A three-state model of the spin population of C5 in the trans-stilbene radical cation, bounded by hand

The trans-stilbene radical cation, C₁₄H₁₂⁺, has the SMILES C(=C/c1ccccc1)\c1ccccc1 when neutral, whose order numbers its heavy atoms. It is held planar, with these (y, z) in Å and their images under (y, z) → (−y, −z): C1 (−0.47, −0.51), C3 (0.20, 1.91), C4 (1.31, 2.81), C5 (1.12, 4.18), C6 (−0.19, 4.69), C7 (−1.30, 3.83), C8 (−1.12, 2.46). Hydrogens lie on the outer bisectors, with C–H = 1.09 Å. Take the Coulomb Hamiltonian Ĥ of 7 of its 13 valence π electrons (88 electrons in all are frozen) in 8 orbitals: π₄² π₅² π₆² π₇¹ of Hartree–Fock (ROHF) in 6-31G, and the lowest 4 of the 7 virtual π combinations closest to the STO-3G space. A is the spin population of C5, n↑ − n↓ on that atom for the largest S_z, averaged over its C₂h images. Atomic orbitals are the valence STO-3G functions, projected on all valence π orbitals, inactive ones included, and Löwdin-orthogonalized.

Keep only the ROHF determinant Φ and the normalized parts π₅ π₆ → π₁₀ π₁₁ of ĤΦ and π₅ → π₁₀ of AΦ. In that order, rounding defines a finite model. With rows separated by semicolons, the energy above Φ's, in 0.01 Eh, is
H = [0, 7, 1; 7, 108, −1; 1, −1, 40],
and A = 0.0059 + 0.01B, with
B = [0, 0, 11; 0, 0, −4; 11, −4, 18].
Enclose ⟨B⟩ in the lowest eigenvector ψ of H, whose eigenvalue is E₀. Bounds are rounded outwards.

The bounds on s² and 2sΔ, and the second proof's energy U, are rounded up before they are used. Widths and the percentage come from the printed numbers.

Without its first row and column, H has Gershgorin discs that start at 108 − 1 = 107 and 40 − 1 = 39. By interlacing, its second eigenvalue is at least β = 39. The discs of B give −11 ≤ B ≤ 33. A trial vector with mean energy U and variance σ² is within an angle of ψ whose sine s obeys s² ≤ σ²/(σ² + (β − U)²). If B has mean b and variance Δ² in it, splitting ψ along and across it gives b − 2sΔ − s²(b + 11) ≤ ⟨B⟩ ≤ b + 2sΔ + s²(33 − b).

Φ itself has U = b = 0, σ² = 7² + 1² = 50 and Δ² = 11² = 121. So s² ≤ 50/(50 + 39²) ≈ 0.0319, 2sΔ ≤ 3.93, and ⟨B⟩ lies in [−4.3, 5.0].

First-order perturbation theory gives (1, −7/108, −1/40), and 20 times that rounds to v = (20, −1, 0). Then v·v = 401, Hv = (−7, 32, 21) and Bv = (0, 0, 224), so U = −172/401 ≈ −0.42893, σ² = 1514/401 − U² ≈ 3.5916, b = 0/401 ≈ 0.000 and Δ² = 50176/401 − b² ≈ 125.1. So s² ≤ 3.5916/(3.5916 + 39.429²) ≈ 0.00231, 2sΔ ≤ 1.08, and ⟨B⟩ lies in [−1.2, 1.2].

Correcting each entry but the first by its residual over H_ii − U gives (20, −1 − 31.6/108.4, −21/40.4), and 5 times that rounds to v = (100, −6, −3). Then v·v = 10045, Hv = (−45, 55, −14) and Bv = (−33, 12, 1070), so U = −4788/10045 ≈ −0.476655, σ² = 5246/10045 − U² ≈ 0.29505, b = −6582/10045 ≈ −0.655 and Δ² = 1146133/10045 − b² ≈ 113.7. So s² ≤ 0.29505/(0.29505 + 39.477²) ≈ 0.000190, 2sΔ ≤ 0.294, and ⟨B⟩ lies in [−0.96, −0.35].

Correcting each entry but the first by its residual over H_ii − U gives (100, −6 − 52.1/108.5, −3 + 15.4/40.5), and 5 times that rounds to v = (500, −32, −13). Then v·v = 251193, Hv = (−237, 57, 12) and Bv = (−143, 52, 5394), so U = −120480/251193 ≈ −0.47963120, σ² = 59562/251193 − U² ≈ 0.0070704, b = −143286/251193 ≈ −0.570 and Δ² = 29118389/251193 − b² ≈ 115.6. So s² ≤ 0.0070704/(0.0070704 + 39.48²) ≈ 4.54×10⁻⁶, 2sΔ ≤ 0.0459, and ⟨B⟩ lies in [−0.617, −0.524].

A second proof needs no gap. If H + λB − L is positive, its mean in ψ gives λ⟨B⟩ ≥ L − E₀ ≥ L − U, with U = −0.47963 from the last v. Each L is just under the lowest eigenvalue of H + λB, found numerically, at the best of 12 round λ of each sign. For λ = 0.005 and L = −0.48266 that matrix is [0.48266, 7, 1.055; 7, 108.48266, −1.02; 1.055, −1.02, 40.57266]. Eliminating from the last row up, exactly but shown rounded, leaves [0.455227, 7.026523; 7.026523, 108.457017], and finally 0.455227 − 7.026523²/108.457017 ≈ 5×10⁻⁶. All pivots are positive, so ⟨B⟩ ≥ (−0.48266 + 0.47963)/0.005 = −0.606.

For λ = −0.005 and L = −0.47689 that matrix is [0.47689, 7, 0.945; 7, 108.47689, −0.98; 0.945, −0.98, 40.38689]. Eliminating from the last row up, exactly but shown rounded, leaves [0.454778, 7.022931; 7.022931, 108.45311], and finally 0.454778 − 7.022931²/108.45311 ≈ 5×10⁻⁶. All pivots are positive, so ⟨B⟩ ≤ (−0.47689 + 0.47963)/(−0.005) = −0.548.

The second proof's interval is 1.6 times narrower than the first proof's best. Together they put ⟨B⟩ in [−0.606, −0.548], and this model's ⟨A⟩ in [−0.00016, 0.00042]. Diagonalization (uncertified) gives E₀ = −0.47970, a second eigenvalue of 40.0 against β = 39, and ⟨B⟩ = −0.577, of whose size the width is 10%. With all ²Au states of these orbitals, ⟨A⟩ would be −0.014; the bounds cover neither the truncation nor the rounding.